Lower bounds from smaller clusters, for K⁺ π⁺ π⁻ π⁻

Four point charges move in continuous three-dimensional space, with H = Σ pᵢ²/2mᵢ + Σᵢ<ⱼ qᵢqⱼ/rᵢⱼ and ħ = 1. Particles 1 to 4 are K⁺, π⁺, π⁻, π⁻, with charges +1, +1, −1, −1 and masses 4.672, 1.321, 1.321, 1.321 in muon masses, so that energies are in muonic hartree. Only Coulomb forces act, and nothing decays. E is the bottom of the spectrum, at zero total momentum, with identical particles symmetric in space. Labels such as 13 name groups of particles. Bound E by splitting H.

Bounds are rounded outwards (lower ones down, upper ones up), with each ν in the sums over pairs rounded down. Gaps, and percentages of them, come from the printed numbers.

If H is split into pieces, E is at least the sum of their ground energies. An attraction −g/r with kinetic energy νk²/2, where the momentum k is conjugate to the separation, has the ground energy −g²/(2ν). An isolated pair has ν = 1/mᵢ + 1/mⱼ:
attracting pairs | g | ν | energy alone
13, 14 | 1 | 1/4.672 + 1/1.321 | −0.5149
23, 24 | 1 | 1/1.321 + 1/1.321 | −0.3303

Drop the repulsions (12, 34) and divide each particle's kinetic energy equally among its attractions. Rounded down, the pairs get ν₁₃ = ν₁₄ = 0.4855; ν₂₃ = ν₂₄ = 0.7570, so E ≥ −½[2 × 1/0.4855 + 2 × 1/0.7570] ≥ −3.3808. Better, particle 1 gives 0.5 to 13 and 0.5 to 14; 2 gives 0.5 to 23 and 0.5 to 24; 3 gives 0.68 to 13 and 0.32 to 23; 4 gives 0.68 to 14 and 0.32 to 24. Then ν₁₃ = ν₁₄ = 0.6217; ν₂₃ = ν₂₄ = 0.6207, and E ≥ −½[2 × 1/0.6217 + 2 × 1/0.6207] ≥ −3.2196.

At zero total momentum p₁ can be eliminated, and any combination Σcₙpₙ with cⱼ − cᵢ = 1 (and c₁ = 0) is conjugate to the separation of i and j. A semidefinite program picks
k₁₃ = 0.396p₂ + p₃ + 0.199p₄, ν₁₃ = 0.777
k₁₄ = 0.396p₂ + 0.199p₃ + p₄, ν₁₄ = 0.777
k₂₃ = −0.612p₂ + 0.388p₃ − 0.127p₄, ν₂₃ = 0.97
k₂₄ = −0.612p₂ − 0.127p₃ + 0.388p₄, ν₂₄ = 0.97
To three decimals, Σνk² is 0.97p₂² + 0.969p₃² + 0.969p₄² + 0.428p₂·p₃ + 0.428p₂·p₄ + 0.427p₃·p₄, and twice the kinetic energy is 0.971p₂² + 0.971p₃² + 0.971p₄² + 0.428p₂·p₃ + 0.428p₂·p₄ + 0.428p₃·p₄. Unrounded, the latter minus the former is positive semidefinite. So E ≥ −½[2 × 1/0.777 + 2 × 1/0.97] ≥ −2.3180.

A triple can also keep part of a repulsion. Each takes a positive part of the kinetic form, which fixes its three ν (rounded here, with their shares of the isolated values; the rest of each is spent in triples that lack that pair). Its energy is at least inf (hφ)/φ for its Hamiltonian h and any φ > 0 (Barta). Here log φ is a polynomial of 255 terms in compactified distances, and Bernstein expansions verify the infimum. With optimized shares:
134: potential −0.6/r₁₃ − 0.6/r₁₄ + 0.66/r₃₄, with ν₁₃ = 0.5034 (52%), ν₁₄ = 0.5034 (52%), ν₃₄ = 0.2915 (19%). Its pair 13 alone would have −0.3576, and the triple is above −0.36216.
234: potential −0.36/r₂₃ − 0.36/r₂₄ + 0.34/r₃₄, with ν₂₃ = 0.5295 (35%), ν₂₄ = 0.5295 (35%), ν₃₄ = 0.0236 (1.6%). Its pair 23 alone would have −0.1224, and the triple is above −0.14689.
123 (and likewise 124): potential −0.4/r₁₃ − 0.64/r₂₃ + 0.5/r₁₂, with ν₁₃ = 0.4436 (46%), ν₂₃ = 0.8514 (56%), ν₁₂ = 0.1121 (12%). Its pair 23 alone would have −0.2405, and the triple is above −0.24313.
So E ≥ −0.36216 − 0.14689 − 2 × 0.24313 ≥ −0.9954.

Alternatively, keep all six forces. At each distance R of its nuclei, a hydrogen molecule's electrons lie above the clamped curve W(R), which includes 1/R and is bounded below separately. Let −ε(s) be the resulting lower bound on the nuclear motion sk²/2 + W, so that ε(0) = 1.1746. Let 3 and 4 play the molecule's electrons, with an inverse mass of at least a = 0.757, and keep only the relative motion of 1 and 2, whose inverse masses, rounded down, add up to ν = 0.971. Scaling gives s = ν/a ≥ 1.2, and E ≥ −ε/a = −1.0118/0.757 ≥ −1.3366. Better, give a share θ of the whole potential to this molecule, with a = 0.7527, and the rest to a second, of opposite charges, in which 1 and 2 play the electrons, with inverse mass b = 0.214. What is left lets the nuclei vibrate with s = (0.971 − 2b)/a ≥ 0.72 and (1.514 − 2a)/b ≥ 0.04. So E ≥ −1.0118θ²/a − 1.1181(1 − θ)²/b, whose maximum, near θ = 0.795, is at least −1.0692. The value ε = 1.0118 isn't set by the well, but is all that is proved about W beyond R = 170.

From above, 200 correlated Gaussians give E ≤ −0.8768, in ball arithmetic. Relative to that energy:
pieces | E ≥ | gap | seconds
pairs, equal shares | −3.3808 | 286% | –
pairs, tuned shares | −3.2196 | 267% | –
pairs, mixed momenta | −2.3180 | 164% | 0.04
triples | −0.9954 | 14% | 83
one hydrogen molecule | −1.3366 | 52% | –
two hydrogen molecules | −1.0692 | 22% | –
Thus −0.9954 ≤ E ≤ −0.8768, from the row for triples. Triples close 92% of the gap that pairs leave.

The rest is uncertified. The triples' own trial energies add up to −0.9875, so up to about 6.7% of their gap comes from bounding them, and the rest from the splitting. With the repulsions dropped, the best triples would give about −2.24. In the Gaussian state the repulsion is 0.380 (12) and 0.386 (34), or 53% of the pairs' gap of 1.4412. Each triple's mean in that state exceeds its bound. The last column is the loss, relative to |E|, of the best splitting without that triple and its copies.
triple | mean | excess, over all copies | loss without it
134 | −0.32819 | 0.03397 | 25%
234 | −0.11769 | 0.02920 | 14%
123 (×2) | −0.21549 | 0.05528 | 63%

The relaxations' optimal ⟨1/r⟩, beside the Gaussian state's:
pairs | coupling | pairs' optimum | triples' optimum | Gaussians
12 | +1 | dropped | 0.36 | 0.380
13, 14 | −1 | 1.29 | 0.77 | 0.739
23, 24 | −1 | 1.03 | 0.56 | 0.520
34 | +1 | dropped | 0.32 | 0.386